Rotating before bounding: the Majorana–Hubbard model on a graph of eight sites and eight bonds

The γᵢ are Hermitian, with γᵢγⱼ + γⱼγᵢ = 2δᵢⱼ, and act on 16 states, of both fermion parities. A string is a Hermitian product such as iγ₁γ₂, and squares to 1. Enclose the lowest eigenvalue E₀ of
  H = −2iγ₁γ₂ + iγ₂γ₃ + iγ₂γ₄ − 2iγ₃γ₅ + iγ₃γ₆ + iγ₄γ₆ − 2iγ₄γ₇ − 2iγ₆γ₈ + 2γ₂γ₃γ₄γ₆

Bounds, including intermediate ones, are rounded outwards (lower ones down, upper ones up). Percentages come from the rounded numbers as printed.

A sum Σ aP of mutually anticommuting strings squares to Σ a², so it is at least −√(Σ a²). Splitting the terms into such groups,
  iγ₂γ₃ − 2iγ₃γ₅ + iγ₃γ₆ ≥ −√(1 + 4 + 1) = −√6
  iγ₂γ₄ + iγ₄γ₆ − 2iγ₄γ₇ ≥ −√(1 + 1 + 4) = −√6
  2γ₂γ₃γ₄γ₆ − 2iγ₆γ₈ ≥ −√(4 + 4) = −2√2
  −2iγ₁γ₂ ≥ −2
and E₀ ≥ −2 − 2√2 − 2√6 ≥ −9.7275.

A unitary U = exp(iθG/2) keeps the spectrum but changes this bound, so G and θ can be chosen to improve it. A string P that anticommutes with G becomes U†PU = cP + i·sPG, where c = cos θ and s = sin θ. G = γ₂γ₄γ₅γ₆ with c = 0.6, s = 0.8 sends
  −2iγ₁γ₂ → −(6i/5)γ₁γ₂ + 1.6γ₁γ₄γ₅γ₆, iγ₂γ₃ → (3i/5)γ₂γ₃ + 0.8γ₃γ₄γ₅γ₆, −2iγ₃γ₅ → −(6i/5)γ₃γ₅ − 1.6γ₂γ₃γ₄γ₆, iγ₃γ₆ → (3i/5)γ₃γ₆ − 0.8γ₂γ₃γ₄γ₅, −2iγ₄γ₇ → −(6i/5)γ₄γ₇ − 1.6γ₂γ₅γ₆γ₇, −2iγ₆γ₈ → −(6i/5)γ₆γ₈ − 1.6γ₂γ₄γ₅γ₈, 2γ₂γ₃γ₄γ₆ → 1.2γ₂γ₃γ₄γ₆ − (8i/5)γ₃γ₅
and gives H′ = −(6i/5)γ₁γ₂ + 1.6γ₁γ₄γ₅γ₆ + (3i/5)γ₂γ₃ + 0.8γ₃γ₄γ₅γ₆ + iγ₂γ₄ − (14i/5)γ₃γ₅ − 0.4γ₂γ₃γ₄γ₆ + (3i/5)γ₃γ₆ − 0.8γ₂γ₃γ₄γ₅ + iγ₄γ₆ − (6i/5)γ₄γ₇ − 1.6γ₂γ₅γ₆γ₇ − (6i/5)γ₆γ₈ − 1.6γ₂γ₄γ₅γ₈.

Grouping again,
  −(6i/5)γ₁γ₂ + iγ₂γ₄ + 1.6γ₁γ₄γ₅γ₆ ≥ −2.237
  (3i/5)γ₂γ₃ − (14i/5)γ₃γ₅ + (3i/5)γ₃γ₆ − 1.6γ₂γ₅γ₆γ₇ ≥ −3.335
  −0.8γ₂γ₃γ₄γ₅ + iγ₄γ₆ − (6i/5)γ₄γ₇ − 1.6γ₂γ₄γ₅γ₈ ≥ −2.375
  −0.4γ₂γ₃γ₄γ₆ + 0.8γ₃γ₄γ₅γ₆ − (6i/5)γ₆γ₈ ≥ −1.497
so E₀ ≥ −9.444.

For an upper bound, use the original H and start from the state with iγ₁γ₂ = iγ₃γ₅ = iγ₄γ₇ = iγ₆γ₈ = 1. Apply U in turn for
  G = γ₂γ₃γ₄γ₈, c₁ = 24/25, s₁ = −7/25
  G = iγ₁γ₃, c₂ = 40/41, s₂ = 9/41
  G = iγ₄γ₈, c₃ = 24/25, s₃ = −7/25
  G = iγ₁γ₄, c₄ = 40/41, s₄ = 9/41
Only products of the fixed strings have nonzero means in the starting state, so ⟨iγ₁γ₂⟩ = c₁c₂c₄ = 1536/1681, ⟨iγ₂γ₃⟩ = −c₁s₂ = −216/1025, ⟨iγ₂γ₄⟩ = −c₁c₂s₄ = −1728/8405, ⟨iγ₃γ₅⟩ = c₁c₂ = 192/205, ⟨iγ₃γ₆⟩ = 0, ⟨iγ₄γ₆⟩ = c₁s₃c₄ = −1344/5125, ⟨iγ₄γ₇⟩ = c₁c₃c₄ = 4608/5125, ⟨iγ₆γ₈⟩ = c₁c₃ = 576/625, ⟨γ₂γ₃γ₄γ₆⟩ = s₁c₂c₃c₄ + s₂s₃c₄ = −13272/42025. This gives ⟨H⟩ = −2·(1536/1681) − 216/1025 − 1728/8405 − 2·(192/205) − 1344/5125 − 2·(4608/5125) − 2·(576/625) + 2·(−13272/42025) ≤ −8.6522.

Hence −9.444 ≤ E₀ ≤ −8.6522, a gap of 9.2% of the trial energy's depth below the spectrum's mean (at 0). Numerically (uncertified) E₀ ≈ −8.7556, so the lower bound has 87% of the slack.